E⊗e Jahn–Teller model with spin–orbit splitting: lowest level of a sector

A doublet (σz = ±1, σ₊ = σ₋† = |↑⟩⟨↓|) couples to the two circular components a and b of an untruncated vibration. In units of a's quantum,
H = a†a + b†b + 0.1σz + 0.4(aσ₊ + a†σ₋) + 0.4(b†σ₊ + bσ₋).
Enclose the lowest energy E among the states that H connects to |0,0,↓⟩ (no quanta in a, none in b).

Bounds are rounded outwards (lower ones down, upper ones up). Gaps, misses and percentage errors come from the printed numbers.

aσ₊ annihilates |0,0,↓⟩, and b†σ₊ and a†σ₋ alternately generate |0,0,↓⟩, |0,1,↑⟩, |1,1,↓⟩, |1,2,↑⟩, |2,2,↓⟩, …. In this chain d(n) = ⟨n|H|n⟩ and β(n) = ⟨n−1|H|n⟩², counting sites from 0.
|j,j,↓⟩: d(2j) = j + j − 0.1 = 2j − 0.1, β(2j) = 0.16j.
|j,j+1,↑⟩: d(2j+1) = j + (j+1) + 0.1 = 2j + 1.1, β(2j+1) = 0.16(j+1).
Thus d = −0.1, 1.1, 1.9, 3.1, 3.9, 5.1, 5.9, 7.1, … and β = 0, 0.16, 0.16, 0.32, 0.32, 0.48, 0.48, 0.64, ….

For any weight q > 0, a link can lower the energy by at most qψ(n)² + (β/q)ψ(n−1)², by a completed square. So H ≥ diag R, with R(n) = d(n) − q(n) − β(n+1)/q(n+1) and q(0) = 0. The weights q(2j) = 2j and q(2j+1) = 1.25(j+1) give
R(2j) = 2j − 0.1 − 2j − 0.128 = −0.228,
R(2j+1) = 2j + 1.1 − 1.25(j+1) − 0.08 = 0.75j − 0.23.
So R = −0.228, −0.23, −0.228, 0.52, −0.228, … and E ≥ R(1) = −0.23.

Now keep sites 0 to 3 exact. For the tail, q(2j) = 1.6j and q(2j+1) = 1.6(j+1) give
R(2j) = 2j − 0.1 − 1.6j − 0.1 = 0.4j − 0.2,
R(2j+1) = 2j + 1.1 − 1.6(j+1) − 0.1 = 0.4j − 0.6.
Beyond site 3, R(n) ≥ R(5) = 0.2 ≥ x = −0.2282, so there the pivots of H − x, eliminated inwards by p(n) = d(n) − x − β(n+1)/p(n+1), are at least q(n). From q(4) = 3.2, rounding down:
p(3): 3.3282 − 0.32/3.2 → 3.2282
p(2): 2.1282 − 0.32/3.2282 → 2.029
p(1): 1.3282 − 0.16/2.029 → 1.2493
p(0): 0.1282 − 0.16/1.2493 → 0.0001
All are positive, so E ≥ −0.2282. The state ψ = (100, −32, 6, −1) has Σψ² = 11061 and Σdψ² = −1000 + 1126.4 + 68.4 + 3.1 = 197.9, and the links subtract 2(3200√0.16 + 192√0.16 + 6√0.32) ≥ 2720.3, so ⟨H⟩ ≤ (197.9 − 2720.3)/11061 ≤ −0.228.

The coupling lowers the level by S = d(0) − E ≈ 0.128. Each row is a separate certificate, whose pivots keep more digits than the worked ones.
last site kept | lower (pivots) | upper (chain cut there) | gap/S | time
1 | −0.2301 | −0.2211 | 0.070 | 2 ms
2 | −0.22809 | −0.22774 | 0.0027 | 2 ms
3 | −0.228080 | −0.228069 | 8.6e-5 | 2 ms
4 | −0.22807754 | −0.22807732 | 1.7e-6 | 4 ms
5 | −0.2280775173 | −0.2280775136 | 2.9e-8 | 3 ms

The bound −0.23 misses by 1.5% of S, of which 98.6% is ⟨R⟩ − R(1) and 1.4% the dropped squares. Uncertified, ⟨a†a⟩ ≈ 0.00371, ⟨b†b⟩ ≈ 0.0965 and ⟨σz⟩ ≈ −0.814.

Second-order perturbation theory about site 0 gives −0.1 − 0.16/1.2 ≈ −0.233333, which is too low by 4.1% of S. Fourth order adds (0.16/1.2²)(0.16/1.2 − 0.16/2) ≈ 0.005926, and the sum, −0.227407, is too high by 0.52% of S.

With the couplings scaled by λ, new round weights, and the miss and S taken from each row's upper bound:
λ | bound from the least R | E | its miss/S
0.25 | −0.11000 | [−0.10832, −0.10831] | 20%
0.5 | −0.14000 | [−0.13298, −0.13297] | 21%
1.5 | −0.3880 | [−0.3766, −0.3765] | 4.2%
2 | −0.6120 | [−0.5696, −0.5695] | 9.1%
3 | −1.1200 | [−1.0655, −1.0654] | 5.7%